Quantum free energy of a crystal with the diatomic honeycomb structure at T = 1/8

An infinite planar crystal has lattice vectors (1, 1) and (−1, 2) along two unit axes at 60°, with A of mass 1 at (0, 0) and B of mass 4 at (1, 0). Each pair along a unit vector n has energy ½κ(n·(u − u′))² in its in-plane displacements, with κ = 4 at distance 1 and κ = 1 at distance √3. With ħ and Boltzmann's constant 1, bound W, the excess of the quantum over the classical free energy per mode.

Bounds are rounded outwards (lower ones down, upper ones up), and the gaps between them come from the printed numbers.

W is the mean of g = T ln(sinh y/y), y = 4√x, over the eigenvalues x = ω² of D, the matrix of force constants with each row divided by the mass of its site. As a sum of T ln(1 + x/ν²) over Matsubara frequencies ν, g(x) has derivatives of alternating sign. Since (a − b)² ≤ 2a² + 2b² for each spring, x is at most twice the highest ω² of one atom with the rest clamped, so x ≤ 18.

Site A has three springs of 4 to mass 4 and six springs of 1 to mass 1, so its own block of D has eigenvalues 9, 9 and it adds to tr D² 2×9² + 3×4 + 6×1 = 180.
Site B has three springs of 4 to mass 1 and six springs of 1 to mass 4, so its own block of D has eigenvalues 9/4, 9/4 and it adds to tr D² 2×(9/4)² + 3×4 + 6×1/16 = 45/2.

For k = 0, 1, …, the moments mₖ = ⟨xᵏ⟩ begin 1, 45/8, 405/8, 258315/512, 10645431/2048, then about 54581.1. The means of (18 − x)xᵏ begin 99/8, 405/8, 208245/512, 7953249/2048, then about 38982.3. These means, and the rules and series below, use the unrounded moments.

A Gauss, Radau or Lobatto rule replaces the spectrum by a few weighted nodes with the same moments up to order K, fixing none, one or both ends of x's range as nodes. The others are the roots of a polynomial that is orthogonal under the weight which vanishes at those ends. The rule integrates a Hermite interpolant of g, whose remainder has one sign, so rules with a node at 0 give lower bounds and the others upper bounds.
K = 1: Lobatto gives (11/16) g(0) + (5/16) g(18), so W ≥ 0.525.
   Gauss gives g(45/8), so W ≤ 0.818.
K = 2: Radau gives (3/8) g(0) + (5/8) g(9), so W ≥ 0.689.
   Radau gives (121/136) g(45/11) + (15/136) g(18) ≈ 0.5902 + 0.1854, so W ≤ 0.776.
K = 3: Lobatto gives 0.3374 g(0) + 0.6323 g(8.034) + 0.03029 g(18) ≈ 0 + 0.649 + 0.051, so W ≥ 0.700.
   Gauss, from the roots of 5184x² − 60008x + 75105, gives 0.5187 g(1.428) + 0.4813 g(10.15) ≈ 0.164 + 0.572, so W ≤ 0.736.
K = 4: Radau, from the roots of 1602240x² − 21537456x + 50127859, gives 0.20135 g(0) + 0.36481 g(2.995) + 0.43384 g(10.447) ≈ 0 + 0.1958 + 0.5247, so W ≥ 0.720.
   Radau, from the roots of x² − 11.1184x + 12.6176, gives 0.49721 g(1.283) + 0.49765 g(9.836) + 0.0051386 g(18) ≈ 0.145 + 0.580 + 0.009, so W ≤ 0.734.

Gaps are relative to the last row's midpoint, W ≈ 0.728, and some odd K are skipped.
K | W ≥ | W ≤ | gap/W
5 | 0.7235 | 0.7307 | 0.99%
6 | 0.7269 | 0.7302 | 0.45%
7 | 0.7272 | 0.7289 | 0.23%
8 | 0.72798 | 0.72877 | 0.11%
10 | 0.72840 | 0.72862 | 0.030%
12 | 0.728442 | 0.728515 | 0.010%
14 | 0.728474 | 0.728495 | 0.0029%
16 | 0.7284792 | 0.7284871 | 0.0011%
18 | 0.7284820 | 0.7284842 | 0.00030%
These rules and 18 exact moments took 0.2 s. The Wigner–Kirkwood series begins 15/8 − 9 + 17221/189 − 3548477/3150 ≈ −1043, with growing terms. Over a range of T, K = 8 gives:
T | W ≥ | W ≤
1/2 | 0.379388 | 0.379389
1/4 | 0.564127 | 0.564161
1/8 | 0.72798 | 0.72877
1/16 | 0.8496 | 0.8529
1/32 | 0.9306 | 0.9365

Doubling the mass of every B changes the moments to 1, 81/16, 1461/32, 1834731/4096, 148225911/32768, …, and K = 18 then gives 0.6531513 ≤ W′ ≤ 0.6531530. The reduced isotopic partition-function ratio r per B has ln r = 4(W − W′)/T, so 2.41052 ≤ ln r ≤ 2.41066, where Bigeleisen and Mayer's first-order formula gives 6.00.